A moment bootstrap for the periodic Anderson model on the honeycomb lattice at n = 9/8

Spin-½ electrons move on an infinite two-dimensional lattice with sites A and B in each cell. Each site i also has a second orbital, labelled i′. Each cell's bonds, with the far end's cell offset in brackets, are A–B, B–A(1,0), B–A(0,1). Each site has three bonds.

  H = −Σ_bonds t T_ij + Σ_sites [U₂ d_i′ − v T_ii′],

with T_ij = Σ_σ (c†_iσ c_jσ + h.c.), n_i = n_i↑ + n_i↓ and d_i = n_i↑ n_i↓. Here t = 1, U₂ = 8 and v = 0.75. There are n = 9/8 electrons per site, or 9/4 per cell, and e is the ground-state energy per site. Which families of operators raise the lower bound on e most?

Bounds on e are rounded outwards (lower ones down, upper ones up). Gaps and percentages come from the rounded bounds.

For any operators O_a, the matrix ⟨O_a† O_b⟩ is positive semidefinite. The expectation values (moments) of a ground state averaged over the symmetries of H obey this. So the least energy of all symmetric moments that do, and that have the given density, is a lower bound, which a sum of squares certifies. Sites are named by position, so B10 is site B of cell (1,0). The equations of motion
  [c↑(A11), H] = −[c↑(B01) + c↑(B10) + c↑(B11)] − 0.75 c↑(A11′),
  [c↑(A00′), H] = −0.75 c↑(A00) + 8 n↓(A00′) c↑(A00′)
suggest which O to try.

Positive density matrices on single bonds, kept throughout, give e ≥ −3.1893. At that optimum the amplitudes g = ⟨c†_i↑ c_j↑⟩ around the unprimed orbital of a site, with j = i′ included, have Σg² = 3 × 0.473² + 0.119² ≈ 0.685, above Pauli's limit ⟨n↑⟩(1 − ⟨n↑⟩) = 0.480 × 0.520 ≈ 0.250. Operators are taken from windows: those of radius 0 and 1, counted in bonds, around the sites A00 B00 hold 2 and 6 sites. Taking as O every c_i and c†_i in the largest window gives −2.0658. That optimum has Σg² = 3 × 0.2483² + 0.1920² ≈ 0.222. The orbital is empty, spin up, spin down or doubly occupied with probabilities 0.255, 0.293, 0.293 and 0.159, for which Cauchy–Schwarz allows 0.293(√0.255 + √0.159)² ≈ 0.239. Adding all on-site c†cc gives −2.0460.

Upper bounds come from trial states. Uncorrelated sites, filled at random so as to minimize just the on-site terms, have energy about −0.7968. A Hartree–Fock state (local spins up to 0.05 per orbital, a net spin of 0.06 per site) gives e ≤ −1.8965. Separate strips holding 5/6 of the bonds, in matrix-product states of bond dimension 50, give e ≤ −1.7886. A gap is the distance from a lower bound to −1.8965, relative to the energy −0.7968 + 1.8965 = 1.0997 gained over the uncorrelated sites.

Each round now tries every remaining family and keeps the best. One-site operators fill the window of radius 1, and the others that of radius 0, which has 1 bond. Here a pair i, j is a bond; ñ_i = n_i − 1; b_iσ = (2n_i,−σ − 1)c_iσ; S is the spin. Adjoints and all spin components are included, and an index may be primed. A ground state also has ⟨[H, O]⟩ = 0, which is tried for number-conserving O of low degree whose equation needs no new moments. Each entry is the rise of the rounded lower bound, in percent of the distance 0.1495 from −2.0460 to the upper bound, and 0 stands for anything under 0.05.
family | new moments at first | round 1 | round 2
{n_i, n_i², S_i S_i′, c†_i c_i′, S_i, c†_i c_j} | 144 | 0 | 0
{c_i c_i, c_i c_j} | 37 | 0 | 0
ñ_i c_j | 78 | 0.1 | 0.1
S_i c_j | 94 | 0.3 | 0.3
c†_i c_j c_j | 78 | 0 | 0.1
S_i S_j | 0 | 0 | 0
ñ_i ñ_j | 0 | 0 | 0
{c†_i b_j, b†_i b_j} | 0 | 0 | 0
S_i b_j | 94 | 0.1 | 0.2
ñ_i b_j | 78 | 0.1 | 0.1
⟨[H, O]⟩ = 0 | 0 | 3.6 | kept

In the ladder each row adds to those above it. The last columns are some uncertified means at one optimum. Sums and limits use their unrounded values.
added | moments | largest matrix | seconds for this solve alone | lower bound | gap | T_ii′ | T_ij | Σg² | its Cauchy–Schwarz limit
bonds only | 512 | 36 | 0.7 | −3.1893 | 118% | 0.474 | 1.891 | 0.685 | 0.250
c_i | 521 | 36 | 0.9 | −2.0658 | 15% | 0.768 | 0.993 | 0.222 | 0.239
on-site c†cc | 686 | 60 | 2 | −2.0460 | 14% | 0.715 | 1.010 | 0.223 | 0.248
⟨[H, O]⟩ = 0 | 686 | 60 | 2 | −2.0406 | 13% | 0.728 | 1.000 | 0.221 | 0.249
S_i c_j | 780 | 68 | 2 | −2.0401 | 13% | 0.728 | 1.000 | 0.220 | 0.249
all the others at once | 1403 | 100 | 6 | −2.0399 | 13% | 0.728 | 1.000 | 0.220 | 0.249
A spin with three neighbours has Σ_j S_i·S_j ≥ −1.25. In the row 'bonds only', the unprimed orbital of a site holds a spin with probability 0.499, which allows −0.624, yet the sum is −1.005. The later rows respect this to 0.01 on that orbital.

From the bound −2.0401 after round 2, leaving out c_i costs 0.5702; on-site c†cc costs 0.0216; ⟨[H, O]⟩ = 0 costs 0.0055; S_i c_j costs 0.0005.

The gap 0.1434 of the best bound splits among the terms of H by the difference of their uncertified means:
term | coefficient per site | mean in the bound | in the best trial state | part of the gap
d_i′ | 8 | 0.0007 | 0.0052 | 0.036
T_ii′ | −0.75 | 0.7278 | 0.6927 | 0.026
T_ij | −1.5 | 0.9996 | 0.9459 | 0.081

Result: −2.0399 ≤ e ≤ −1.8965, a gap of 13%.